A donor in a square quantum well in a strong magnetic field

A unit charge sits at the origin, and the electron is kept to −1 < z < 1 by hard walls, with no image forces. In effective atomic units the nonrelativistic electron has H = ½(p + A)² − 25 − 1/r, with A = 25(−y, x, 0), so B = 50, and the lowest Landau level is at 0. In the 3D continuum, enclose E, the lowest level with L_z = −2.

Bounds, including those on constants and percentages, are rounded outwards (lower ones down, upper ones up), as are the least and greatest depths. Gaps and percentages come from the printed numbers.

Binding is measured from the empty well's lowest level, (1/8)π² ≈ 1.23370.

The Landau level n costs 50n. Let Vₙ(z) be the attraction's element between levels 0 and n. A unit charge at the origin has V₀ = 5·[(3 − 4ζ² + 4ζ⁴)g + 6ζ − 4ζ³]/8, with ζ = 5·|z| and g = √π exp(ζ²) erfc ζ. That peaks at (3/8)√(25π) ≤ 3.33, where (Vₙ/V₀)² = 1/12, 3/128 and 5/512 for n = 1, 2, 3, and falls as 1/|z| − 0.06/|z|³. On n ≥ 1, a computed matrix norm gives 1/r ≤ 0.53n√B, so the attraction and E use at most 0.53/√50 + 1.2338/50 ≤ 0.1 of those levels' cost. Completing the square on them puts E between the lowest levels of the 1D wells V₀ and
  W = V₀ + Y/0.9,  Y = Σ Vₙχₙ over all n ≥ 1.
Freezing z gives χₙ = Vₙ/(50n), and Schur's test allows the smoothed χₙ = (50n + ½p_z²)⁻¹Vₙ, taken on the whole line. The table's Y is summed from unrounded Vₙ.
z | axial attraction | V₀ | V₁ | V₂ | frozen Y | smoothed Y
0 | ∞ | 3.32 | 0.959 | 0.51 | 0.022 | 0.018
0.075 | 13.3 | 3.19 | 0.849 | 0.42 | 0.017 | 0.015
0.15 | 6.67 | 2.89 | 0.646 | 0.27 | 0.0093 | 0.0090
0.3 | 3.33 | 2.26 | 0.331 | 0.096 | 0.0023 | 0.0026
0.6 | 1.67 | 1.45 | 0.0962 | 0.014 | 1.9e-4 | 2.2e-4

The nodes of u″ = −q²u, q² = 2(depth + ε), count the levels below ε. Take ε = −1.3 with the frozen W's greatest depth in each step, and ε = −1.06 with V₀'s least. Start from u′(0) = 0, by symmetry, and carry q and u′/u unrounded.
z | greatest | q | final u′/u | least | q | final u′/u
0 to 0.07 | 3.35 | 2.02 | −0.289 | 3.2 | 2.07 | −0.302
0.07 to 0.12 | 3.23 | 1.96 | −0.490 | 3.01 | 1.97 | −0.505
0.12 to 0.16 | 3.04 | 1.87 | −0.642 | 2.84 | 1.89 | −0.661
0.16 to 0.21 | 2.86 | 1.77 | −0.825 | 2.62 | 1.77 | −0.845
0.21 to 0.26 | 2.64 | 1.64 | −1.00 | 2.41 | 1.64 | −1.02
0.26 to 0.31 | 2.43 | 1.50 | −1.17 | 2.22 | 1.52 | −1.20
0.31 to 0.37 | 2.24 | 1.37 | −1.38 | 2.02 | 1.39 | −1.42
0.37 to 0.44 | 2.03 | 1.21 | −1.64 | 1.81 | 1.22 | −1.69
0.44 to 0.52 | 1.82 | 1.02 | −1.99 | 1.61 | 1.05 | −2.06
0.52 to 0.65 | 1.63 | 0.812 | −2.81 | 1.36 | 0.775 | −2.93
0.65 to 1 | 1.37 | 0.374 | −230 | 0.946 | 0.477i | 181 (after a node)
With 0 and 1 nodes in z > 0, −1.3 ≤ E ≤ −1.06.

With fine steps, and χ₁ to χ_N smoothed and used in the trial f(z)(|0⟩ + Σχₙ|n⟩):
N | lower | upper | gap/binding | seconds
0 | −1.1926 | −1.1843 | 0.34% | 0.1
1 | −1.1919 | −1.1899 | 0.082% | 0.1
3 | −1.1918 | −1.1906 | 0.049% | 0.1
10 | −1.1918 | −1.1907 | 0.045% | 0.2
40 | −1.1918 | −1.1907 | 0.045% | 0.1
Relative gaps use the electron's binding energy at the best upper bound, 2.4244. The adiabatic approximation, which keeps V₀ alone, has its level between −1.1845 and −1.1843. So the fine steps account for a gap of at most 0.0083%, and that approximation misses between 0.25% and 0.31% of the binding.

The adiabatic state has ⟨V₀⟩ ≈ 2.46 and √⟨z²⟩ ≈ 0.336 (uncertified), and rms distance from the axis √(6/50) ≈ 0.346.

Varying the lower wall's z at fixed width:
lower wall's z | lower | upper
0 | 0.12788 | 0.12811
−0.25 | −0.28868 | −0.28815
−0.5 | −0.76876 | −0.76793
−0.75 | −1.08866 | −1.08766
−1 | −1.1918 | −1.1907